Two-sided bounds on the four lowest ³S levels of the two-electron ion with Z = 1.5

Two electrons move in continuous space around a fixed nucleus of charge 1.5. In atomic units,
H = p₁²/2 + p₂²/2 − 1.5/r₁ − 1.5/r₂ + 1/r₁₂.
The ³S sector has L = 0, even parity and antisymmetry in the positions of 1 and 2. Its continuum starts at E∞ = −1.125, the 1s energy of the one-electron ion. Enclose its lowest levels E₁ ≤ E₂ ≤ E₃ ≤ E₄, relative to the binding energies Bₖ = E∞ − Eₖ.

Bounds and the final ranges are rounded outwards (lower ends down, upper ends up). Gaps, shortfalls and percentages in the text come from the printed numbers, unless stated otherwise.

Dropping the repulsion. Removing the positive term 1/r₁₂ lowers every level and leaves the hydrogenic energies −1.125/n₁² − 1.125/n₂², of which those with both particles above 1s lie in the continuum. So E₁ ≥ −1.40625 (1s2s), E₂ ≥ −1.25000 (1s3s), E₃ ≥ −1.19532 (1s4s), E₄ ≥ −1.17000 (1s5s) and E₅ ≥ −1.15625 (1s6s). These products are antisymmetrized. The radial functions begin 1s ∝ exp(−1.5r), 2s ∝ (1 − 0.75r) exp(−0.75r), 3s ∝ (1 − r + (1/6)r²) exp(−0.5r), 4s ∝ (1 − 1.125r + 0.281r² − 0.0176r³) exp(−0.375r) and 5s ∝ (1 − 1.2r + 0.36r² − 0.036r³ + 0.00108r⁴) exp(−0.3r).

Bazley's projection. Part of the repulsion can be put back: summed over the lowest j of these states, Cauchy–Schwarz gives 1/r₁₂ ≥ Σ |m⟩(D⁻¹)ₘₙ⟨n| with Dₘₙ = ⟨m|r₁₂|n⟩. For 1s2s, 1s3s, 1s4s and 1s5s,
D ≈ [4.17, −1.18, −0.495, −0.298; −1.18, 9.07, −2.51, −1.03; −0.495, −2.51, 16.0, −4.25; −0.298, −1.03, −4.25, 25.0],
D⁻¹ ≈ [0.253, 0.0381, 0.0157, 0.00726; 0.0381, 0.123, 0.0229, 0.00940; 0.0157, 0.0229, 0.0700, 0.0130; 0.00726, 0.00940, 0.0130, 0.0427],
whose diagonal keeps 90%, 87%, 84% and 78% of their mean repulsions 0.282, 0.141, 0.0829 and 0.0545. Adding such a matrix, unrounded, to the j energies and diagonalizing gives the bounds below, for some of the j tried. States left out keep their energies, and are named in brackets where they set a bound.
j | up to | E₁ ≥ | E₂ ≥ | E₃ ≥ | E₄ ≥ | E₅ ≥
1 | 1s2s | −1.25000 (1s3s) | −1.19532 (1s4s) | −1.17000 (1s5s) | −1.16670 | −1.15625 (1s6s)
2 | 1s3s | −1.19532 (1s4s) | −1.18079 | −1.17000 (1s5s) | −1.15625 (1s6s) | −1.14796 (1s7s)
4 | 1s5s | −1.18079 | −1.15625 (1s6s) | −1.14796 (1s7s) | −1.14486 | −1.14258 (1s8s)
5 | 1s6s | −1.18079 | −1.14796 (1s7s) | −1.14487 | −1.14258 (1s8s) | −1.13889 (1s9s)
6 | 1s7s | −1.18078 | −1.14487 | −1.14258 (1s8s) | −1.13889 (1s9s) | −1.13625 (1s10s)
11 | 1s12s | −1.18078 | −1.14487 | −1.13514 | −1.13166 (1s13s) | −1.13114
12 | 1s13s | −1.18078 | −1.14487 | −1.13514 | −1.13114 | −1.13074 (1s14s)
13 | 1s14s | −1.18078 | −1.14487 | −1.13514 | −1.13114 | −1.13000 (1s15s)
14 | 1s15s | −1.18078 | −1.14487 | −1.13514 | −1.13114 | −1.12940 (1s16s)
15 | 1s16s | −1.18078 | −1.14487 | −1.13514 | −1.13114 | −1.12912
16 | 1s17s | −1.18078 | −1.14487 | −1.13514 | −1.13114 | −1.12912

Temple and Lehmann. Take the bound on E₅ as ρ = −1.12912. No level lies between E₄ and ρ, so (H − E₄)(H + 1.12912) ≥ 0. Any ψ with ⟨H⟩ < −1.12912 and variance σ² then gives E₄ ≥ ⟨H⟩ − σ²/(−1.12912 − ⟨H⟩). Temple's bound uses the fourth Rayleigh–Ritz function, and Lehmann's the function that maximizes the right-hand side, among
ψ = P(Ω) exp(−1.5r₁ − 0.13r₂) + P(Ω − 2) exp(−1.5r₁ − 0.44r₂) + P(Ω − 2) exp(−1.7r₁ − 1.7r₂) − (1 ↔ 2),
where each P(n) is any polynomial of degree n in r₁, r₂, r₁₂ (absent for n < 0). For φ = exp(−1.5r₁ − 0.13r₂), with θᵢ the angle at particle i,
Hφ/φ ≈ −1.13345 − 1.37/r₂ + 1/r₁₂,
[H, r₁₂]φ/φ ≈ −2/r₁₂ + 1.5 cos θ₁ + 0.13 cos θ₂,
so a factor 1 + 0.5r₁₂ cancels φ's pole at r₁₂ = 0. In ψ the exchange term adds a node there, which changes that factor to 1 + 0.25r₁₂. The table gives the Ritz upper bound, that function's variance, the two lower bounds, and the gap from Lehmann to Ritz.
Ω | terms | Ritz | σ² | Temple | Lehmann | gap/B₄ | seconds
1 | 4 | 0.3603 | 4.73 | – | – | – | 0.01
2 | 11 | −0.9541 | 0.312 | – | – | – | 0.01
3 | 25 | −1.130015 | 5.19e-4 | −1.71 | −1.1353 | 0.88 | 0.03
4 | 48 | −1.130996 | 2.25e-5 | −1.143 | −1.13120 | 0.034 | 0.06
5 | 83 | −1.131029 | 8.94e-7 | −1.13150 | −1.131044 | 0.0025 | 0.2
6 | 132 | −1.1310298 | 2.05e-8 | −1.131041 | −1.1310314 | 2.7e-4 | 0.5
7 | 198 | −1.13102986027 | 7.062e-10 | −1.13103024 | −1.13103000 | 2.3e-5 | 1
8 | 283 | −1.13102986039 | 6.64e-11 | −1.131029896 | −1.131029880 | 3.3e-6 | 3
Up to Ω = 2 the Ritz value exceeds −1.12912, so no lower bound is given. Interval arithmetic certifies −1.131029880 ≤ E₄ ≤ −1.13102986039, and the upper bound gives the scale B₄ ≈ 0.006030.

A certificate of 11 terms:
ψ = (1 − 0.963r₂ + 0.168r₂² − 0.00859r₂³ + 0.000125r₂⁴) exp(−1.5r₁ − 0.13r₂) + (−0.536 − 0.288r₁₂ + 0.0593r₁r₂ − 0.0605r₁r₁₂ + 0.0207r₁₂²) exp(−1.5r₁ − 0.44r₂) + (0.412r₂r₁₂) exp(−1.7r₁ − 1.7r₂) − (1 ↔ 2)
has ⟨H⟩ ≈ −1.13104 and σ² ≈ 3.40e-6. Subtracting 3.40e-6/0.00192 gives E₄ ≥ −1.1329, which is 0.31 B₄ short of the upper bound. Refitting without each term in turn, with unrounded coefficients, multiplies the shortfall by 1.0, 1.8, 2.4, 2.5, 2.7, 1.0, 1.8, 1.5, 1.5, 1.7, 1.6. With so few terms the bound is still weaker than Bazley's −1.13114.

Lehmann's bound on E₄ at Ω = 5, with other proved values of ρ, each rounded down, and its shortfall from the upper bound −1.13102986039:
level that ρ bounds, and how | ρ | E₄ ≥ | shortfall/B₄
E₅, Bazley, j = 12 | −1.13074 | −1.131128 | 0.016
E₅, as above | −1.12912 | −1.131044 | 0.0023
Taking E∞ for ρ, as if no level lay between, would return −1.1289, which exceeds the upper bound and is false.

Level 3. The lower bound on E₄, rounded down, now serves as ρ = −1.13103, with
ψ = P(Ω) exp(−1.5r₁ − 0.21r₂) + P(Ω − 2) exp(−1.7r₁ − 1.7r₂) − (1 ↔ 2). Its first term has Hφ/φ ≈ −1.14705 − 1.29/r₂ + 1/r₁₂.
Ω | terms | Ritz | σ² | Temple | Lehmann | gap/B₃ | seconds
1 | 4 | 0.0638 | 0.603 | – | – | – | 0.01
2 | 10 | −1.0511 | 0.123 | – | – | – | 0.01
3 | 21 | −1.132338 | 0.00103 | −1.92 | −1.146 | 1.4 | 0.03
4 | 38 | −1.134461 | 3.81e-4 | −1.25 | −1.1369 | 0.25 | 0.06
5 | 63 | −1.134849 | 5.06e-5 | −1.149 | −1.13506 | 0.021 | 0.2
7 | 142 | −1.1349065 | 8.68e-7 | −1.13514 | −1.1349084 | 1.9e-4 | 0.7
9 | 270 | −1.134907109 | 5.89e-9 | −1.1349087 | −1.134907129 | 2.0e-6 | 3
Up to Ω = 2 the Ritz value exceeds −1.13103, so no lower bound is given. So −1.134907129 ≤ E₃ ≤ −1.134907109, and the upper bound gives the scale B₃ ≈ 0.009907.

A certificate of 10 terms:
ψ = (r₂ + 0.28r₁₂ − 0.023r₁r₂ + 0.024r₁r₁₂ − 0.025r₁₂² − 0.029r₂³ − 0.0001r₁r₁₂² + 0.0006r₁₂³ + 0.0013r₂⁴) exp(−1.5r₁ − 0.21r₂) + (−1.3r₂) exp(−1.7r₁ − 1.7r₂) − (1 ↔ 2)
has ⟨H⟩ ≈ −1.13465 and σ² ≈ 2.47e-5. Subtracting 2.47e-5/0.00362 gives E₃ ≥ −1.1415, which is 0.67 B₃ short of the upper bound. Refitted without each term in turn, the shortfall grows by factors of 1.5, 1.4, 1.1, 1.1, 1.4, 1.7, 1.0, 1.3, 2.0, 1.4. With so few terms the bound is still weaker than Bazley's −1.13514.

Where the slack in E₃ is. By quadrature, each range of the larger distance holds these shares of the Ritz function's probability and variance:
max(r₁, r₂) | probability at Ω = 5 | σ² at Ω = 3 | σ² at Ω = 5
below 0.3 | < 0.1% | 3.4% | 13.2%
0.3 to 4 | 1.0% | 79.3% | 77.4%
4 to 40 | 58.4% | 16.8% | 8.6%
40 to 90 | 40.6% | 0.5% | 0.8%
above 90 | < 0.1% | < 0.1% | < 0.1%

Level 2. The lower bound on E₃, rounded down, now serves as ρ = −1.13491, with
ψ = P(Ω) exp(−1.5r₁ − 0.28r₂) + P(Ω − 2) exp(−1.7r₁ − 1.7r₂) − (1 ↔ 2). Its first term has Hφ/φ ≈ −1.1642 − 1.22/r₂ + 1/r₁₂.
Ω | terms | Ritz | σ² | Temple | Lehmann | gap/B₂ | seconds
1 | 4 | −1.065 | 0.123 | – | – | – | 0.01
2 | 10 | −1.14226 | 5.34e-4 | −1.215 | −1.161 | 0.97 | 0.01
3 | 21 | −1.14397 | 2.24e-4 | −1.169 | −1.1455 | 0.080 | 0.03
4 | 38 | −1.14421 | 2.26e-5 | −1.1467 | −1.14439 | 0.0094 | 0.06
5 | 63 | −1.144226 | 3.42e-6 | −1.14460 | −1.144247 | 0.0011 | 0.2
7 | 142 | −1.14422763 | 1.80e-8 | −1.1442296 | −1.14422787 | 1.2e-5 | 0.7
9 | 270 | −1.1442276413 | 1.743e-10 | −1.144227661 | −1.1442276491 | 4.1e-7 | 3
Up to Ω = 1 the Ritz value exceeds −1.13491, so no lower bound is given. At Ω = 2, by the unrounded values, Lehmann gives up about 2.2e-4 in ⟨H⟩ to cut σ² from 5.34e-4 to 1.31e-4. So −1.1442276491 ≤ E₂ ≤ −1.1442276413, and the upper bound gives the scale B₂ ≈ 0.01923.

A certificate of 9 terms:
ψ = (1 − 1.2r₂ − 0.16r₁₂ + 0.11r₂² + 0.027r₁r₂ − 0.027r₁r₁₂ + 0.011r₁₂² + 0.00067r₂³r₁₂ − 0.00034r₂²r₁₂²) exp(−1.5r₁ − 0.28r₂) − (1 ↔ 2)
has ⟨H⟩ ≈ −1.14414 and σ² ≈ 4.35e-5. Subtracting 4.35e-5/0.00923 gives E₂ ≥ −1.1489, which is 0.24 B₂ short of the upper bound. Refitted without each term in turn, the shortfall grows by factors of 2.4, 2.7, 2.3, 1.9, 1.3, 1.3, 1.6, 3.7, 3.6. With so few terms the bound is still weaker than Bazley's −1.14487.

What mattered for E₂. With the space at Ω = 5 restricted in one way at a time, the unrounded bounds lie this far from the unrounded Ritz value at Ω = 9, in units of B₂:
restriction | terms | Ritz above | Lehmann below
full space | 63 | 6.4e-5 | 0.0010
without exp(−1.7r₁ − 1.7r₂) | 56 | 1.3e-4 | 0.0071
no r₁₂ in P | 25 | 0.0059 | 0.18
even powers of r₁₂ in P | 39 | 6.6e-4 | 0.11
P linear in r₁₂ | 42 | 1.0e-4 | 0.017
P quadratic in r₁₂ | 53 | 6.5e-5 | 0.0017
exact cusps for each exponential | 42 | 0.0016 | 0.084

Level 1. The lower bound on E₂, rounded down, now serves as ρ = −1.1443, with
ψ = P(Ω) exp(−1.5r₁ − 0.42r₂) + P(Ω − 2) exp(−1.7r₁ − 1.7r₂) − (1 ↔ 2). Its first term has Hφ/φ ≈ −1.2132 − 1.08/r₂ + 1/r₁₂.
Ω | terms | Ritz | σ² | Temple | Lehmann | gap/B₁ | seconds
0 | 1 | −1.110 | 0.117 | – | – | – | 0.01
1 | 4 | −1.176 | 7.50e-4 | −1.200 | −1.189 | 0.25 | 0.01
2 | 10 | −1.1775 | 1.23e-4 | −1.1813 | −1.1787 | 0.023 | 0.01
3 | 21 | −1.177628 | 2.09e-5 | −1.17826 | −1.17786 | 0.0044 | 0.03
5 | 63 | −1.17763079 | 4.09e-7 | −1.177644 | −1.1776351 | 8.2e-5 | 0.2
7 | 142 | −1.177630812 | 5.72e-9 | −1.17763099 | −1.177630897 | 1.6e-6 | 0.8
9 | 270 | −1.17763081216 | 2.82e-10 | −1.1776308207 | −1.1776308167 | 8.6e-8 | 3
Up to Ω = 0 the Ritz value exceeds −1.1443, so no lower bound is given. At Ω = 2, by the unrounded values, Lehmann gives up about 9.5e-5 in ⟨H⟩ to cut σ² from 1.23e-4 to 4.01e-5. So −1.1776308167 ≤ E₁ ≤ −1.17763081216, and the upper bound gives the scale B₁ ≈ 0.05263.

A certificate of 8 terms:
ψ = (1 − 1.22r₂ − 0.164r₁ − 0.147r₁₂ + 0.137r₁r₂ − 0.0963r₁r₁₂ − 0.0099r₂³ − 0.00223r₁r₂r₁₂) exp(−1.5r₁ − 0.42r₂) − (1 ↔ 2)
has ⟨H⟩ ≈ −1.17730 and σ² ≈ 6.86e-5. Subtracting 6.86e-5/0.033 gives E₁ ≥ −1.1794, which is 0.034 B₁ short of the upper bound. Refitted without each term in turn, the shortfall grows by factors of 3.3, 7.5, 1.4, 5.2, 3.3, 2.8, 2.5, 1.1.

Uncertified moments of three trial functions for E₁, where a cusp is the mean logarithmic slope of ψ at contact:
function | Ritz, Ω = 2 | Lehmann, Ω = 2 | Ritz, Ω = 9
⟨r₁⟩ = ⟨r₂⟩ | 4.065 | 3.958 | 4.123
⟨r₁₂⟩ | 7.236 | 7.026 | 7.351
⟨1/r₁₂⟩ | 0.1659 | 0.1703 | 0.1649
cusp in r₁ (Kato's value: −1.5) | −1.497 | −1.499 | −1.500

Bazley's slack. At j = 16, with an eigenvector of about 0.811 1s2s − 0.585 1s3s − 0.013 1s5s + 0.012 1s4s + …, the bound E₁ ≥ −1.18078 falls short of the best upper bound by 0.060 B₁. By the unrounded bounds, adding the single state 2s3s recovers 0.10% of the shortfall and 2p3p 14%. These gains needn't add, and these states together recover 15%.

What follows. Far out, the outer electron feels −0.5/r, so B = 0.125/ν² defines an effective quantum number ν. One unit of energy is about 27.211 eV, and the approximate values come from the lower ends. The last 3 columns show how far each lower bound falls short of the best upper one, divided by that level's scale.
k | Bₖ | ≈ Bₖ in eV | ν | no repulsion | Bazley | Lehmann
1 | 0.05263081216 to 0.05263081670 | 1.43 | 1.541 to 1.542 | 4.3 | 0.060 | 8.6e-8
2 | 0.0192276413 to 0.0192276491 | 0.523 | 2.549 to 2.550 | 5.5 | 0.033 | 4.1e-7
3 | 0.009907109 to 0.009907129 | 0.270 | 3.552 to 3.553 | 6.1 | 0.024 | 2.0e-6
4 | 0.00602986039 to 0.00602988000 | 0.164 | 4.553 to 4.554 | 6.5 | 0.018 | 3.3e-6